Bounds on LiHe₂H⁶⁺ (triangle with a long tail, R = 1.25 bohr) carried over from other molecules

Two electrons move in the continuum around fixed nuclei: He(1), He(2) and H form an equilateral triangle of side R, and Li is a distance 2R beyond H, on the line from the triangle's centre, where R = 1.25. In atomic units Ĥ = h₁ + h₂ + 1/r₁₂, with h = −∇²/2 − 2/r_He(1) − 2/r_He(2) − 1/r_H − 3/r_Li. Energies omit the nuclear repulsion, 2·2/1.25 + 4/1.25 + 3/2.5 + 2·6/3.6366 ≈ 10.900. The point group is C2v, with He(1) at (0, 0.63, −1.48), He(2) at (0, −0.63, −1.48), H at (0, 0, −0.40) and Li at (0, 0, 2.10). How well do certified results for other charges and sizes bound the energy E of its lowest singlet and triplet, with no new integral?

Bounds are rounded outwards (lower ones down, upper ones up), with L/κ and its weighted sum rounded down and the cost of missing charge up. Percentages come from the printed numbers.

Let another molecule have the certified lower bound L, and fit on some of these centres when enlarged κ times. Scaling gives κT − ΣZ/r + 1/r₁₂ ≥ L/κ with its charges Z, where T is the kinetic energy. Averaging over equivalent placings shares those charges out. From a library of solved molecules of comparable charge and size, a linear program picks some, with weights w that use no more repulsion than Ĥ has (Σw ≤ 1), and leave a share t = 1 − Σwκ ≥ 0 of T. If charges totalling z are missing once w is rounded down, they and tT are bounded like a hydrogenic atom, which costs z²/t for singlets and 5z²/(8t) for triplets. Then E is at least Σ wL/κ less that cost. Each row names a molecule, its charges and the centres that it is put on, and κ is the first two centres' distance here over that in the molecule (rounded up if irrational). The linear program is run with molecules of up to two, three and then four centres, and a run is left out if it closes under a tenth of the remaining gap to the direct upper bound below.

singlets of diatomics | L | κ | Z at He(1) | Z at H | Z at Li | L/κ | w
Li₂⁴⁺ (3, 3) on He(1), He(2) | −10.670 | 1.25/3 = 5/12 | 3 | 0 | 0 | −25.608 | 0.334
BLi⁶⁺ (5, 3) on Li, He(1) | −24.434 | 3.636641/2.5 ≈ 1.45466 | 1.5 | 0 | 5 | −16.798 | 0.063
BLi⁶⁺ (5, 3) on Li, H | −24.434 | 2.5/2.5 = 1 | 0 | 3 | 5 | −24.434 | 0.333
B₂⁸⁺ (5, 5) on He(1), Li | −29.508 | 3.636641/2 ≈ 1.81833 | 2.5 | 0 | 5 | −16.229 | 0.202
C₂¹⁰⁺ (6, 6) on He(1), He(2) | −44.857 | 1.25/1.25 = 1 | 6 | 0 | 0 | −44.857 | 0.065
weighted sum |  | 18677117/18750000 | 1.9915 | 0.999 | 2.99 | −23.9419 | 0.997

With z = 2·0.0085 + 0.001 + 0.01 and t = 72883/18750000, E ≥ −23.9419 − 0.2017 = −24.1436.

singlets of up to four centres | L | κ | Z at He(1) | Z at H | Z at Li | L/κ | w
BH₃⁶⁺ (1, 1, 1, 5) on He(1), He(2), H, Li | −23.932 | 1.25/1.25 = 1 | 1 | 1 | 5 | −23.932 | 0.4
He₃H⁵⁺ (2, 2, 1, 2) on He(1), He(2), H, Li | −9.797 | 1.25/1.25 = 1 | 2 | 1 | 2 | −9.797 | 0.4
He₄⁶⁺ (2, 2, 2, 2) on He(1), He(2), H, Li | −12.098 | 1.25/1.25 = 1 | 2 | 2 | 2 | −12.098 | 0.1
C₂¹⁰⁺ (6, 6) on He(1), He(2) | −44.857 | 1.25/1.25 = 1 | 6 | 0 | 0 | −44.857 | 0.1
weighted sum |  | 1 | 2 | 1 | 3 | −19.1871 | 1

No charge is missing, so E ≥ −19.1871. From above, the library's best singlet trial function for this shape, that of HeH₃³⁺ (1, 1, 1, 2) on He(1), He(2), H, Li, with κ = 5/6, has T ≤ 2.838, 1/r₁₂ ≤ 0.275 and Σ1/r ≥ 1.172 at He(1)/He(2), 1.355 at H and 2.256 at Li, so E ≤ 2.838/(5/6)² + (0.275 − 4·1.172 − 1.355 − 3·2.256)/(5/6) ≤ −10.956.

triplets of diatomics | L | κ | Z at He(1) | Z at H | Z at Li | L/κ | w
Li₂⁴⁺ (3, 3) on He(1), He(2) | −11.508 | 1.25/2 = 0.625 | 3 | 0 | 0 | −18.413 | 0.096
BLi⁶⁺ (5, 3) on Li, He(1) | −19.815 | 3.636641/2.5 ≈ 1.45466 | 1.5 | 0 | 5 | −13.622 | 0.266
BLi⁶⁺ (5, 3) on Li, H | −19.815 | 2.5/2.5 = 1 | 0 | 3 | 5 | −19.815 | 0.333
C₂¹⁰⁺ (6, 6) on He(1), He(2) | −44.837 | 1.25/1.25 = 1 | 6 | 0 | 0 | −44.837 | 0.218
weighted sum |  | 0.99793956 | 1.995 | 0.999 | 2.995 | −21.7640 | 0.913

With z = 2·0.005 + 0.001 + 0.005 and t = 0.00206044, E ≥ −21.7640 − 0.0777 = −21.8417.

triplets of up to three centres | L | κ | Z at He(1) | Z at H | Z at Li | L/κ | w
BLi⁶⁺ (5, 3) on Li, He(1) | −19.815 | 3.636641/2.5 ≈ 1.45466 | 1.5 | 0 | 5 | −13.622 | 0.319
NH⁶⁺ (7, 1) on Li, H | −30.191 | 2.5/2.5 = 1 | 0 | 1 | 7 | −30.191 | 0.2
Li₂H⁵⁺ (3, 3, 1) on He(1), He(2), H | −12.518 | 1.25/2 = 0.625 | 3 | 1 | 0 | −20.029 | 0.361
Be₃¹⁰⁺ (4, 4, 4) on He(1), He(2), H | −28.469 | 1.25/1.25 = 1 | 4 | 4 | 0 | −28.469 | 0.109
weighted sum |  | 0.99866154 | 1.9975 | 0.997 | 2.995 | −20.7173 | 0.989

With z = 2·0.0025 + 0.003 + 0.005 and t = 0.00133846, E ≥ −20.7173 − 0.0790 = −20.7963.

triplets of up to four centres | L | κ | Z at He(1) | Z at H | Z at Li | L/κ | w
BH₃⁶⁺ (1, 1, 1, 5) on He(1), He(2), H, Li | −17.111 | 1.25/1.25 = 1 | 1 | 1 | 5 | −17.111 | 0.4
He₃H⁵⁺ (2, 2, 1, 2) on He(1), He(2), H, Li | −8.780 | 1.25/1.25 = 1 | 2 | 1 | 2 | −8.780 | 0.4
He₄⁶⁺ (2, 2, 2, 2) on He(1), He(2), H, Li | −10.853 | 1.25/1.25 = 1 | 2 | 2 | 2 | −10.853 | 0.1
C₂¹⁰⁺ (6, 6) on He(1), He(2) | −44.837 | 1.25/1.25 = 1 | 6 | 0 | 0 | −44.837 | 0.1
weighted sum |  | 1 | 2 | 1 | 3 | −15.9254 | 1

No charge is missing, so E ≥ −15.9254. From above, the library's best triplet trial function for this shape, that of HeH₃³⁺ (1, 1, 1, 2) on He(1), He(2), H, Li, with κ = 5/6, has T ≤ 2.866, 1/r₁₂ ≤ 0.270 and Σ1/r ≥ 1.178 at He(1)/He(2), 1.352 at H and 2.261 at Li, so E ≤ 2.866/(5/6)² + (0.270 − 4·1.178 − 1.352 − 3·2.261)/(5/6) ≤ −10.965.

Solving this system directly shows the losses. In brackets is each bound's distance from the direct upper bound, relative to the ionization energy (the ion's ground energy, from a separate trial function, less this level's upper bound: −6.007 + 11.445 = 5.438 for ¹A₁, −6.007 + 11.445 = 5.438 for ³A₁):

spin | direct enclosure | direct, without electron repulsion | carried lower bounds | carried upper bound
singlet | [−11.4453170, −11.4452693] | −12.020 (11%) | −24.1436 (234%), −19.1871 (142%) | −10.956 (9.0%)
triplet | [−11.4450857, −11.4450656] | −11.745 (5.5%) | −21.8417 (191%), −20.7963 (172%), −15.9254 (82%) | −10.965 (8.8%)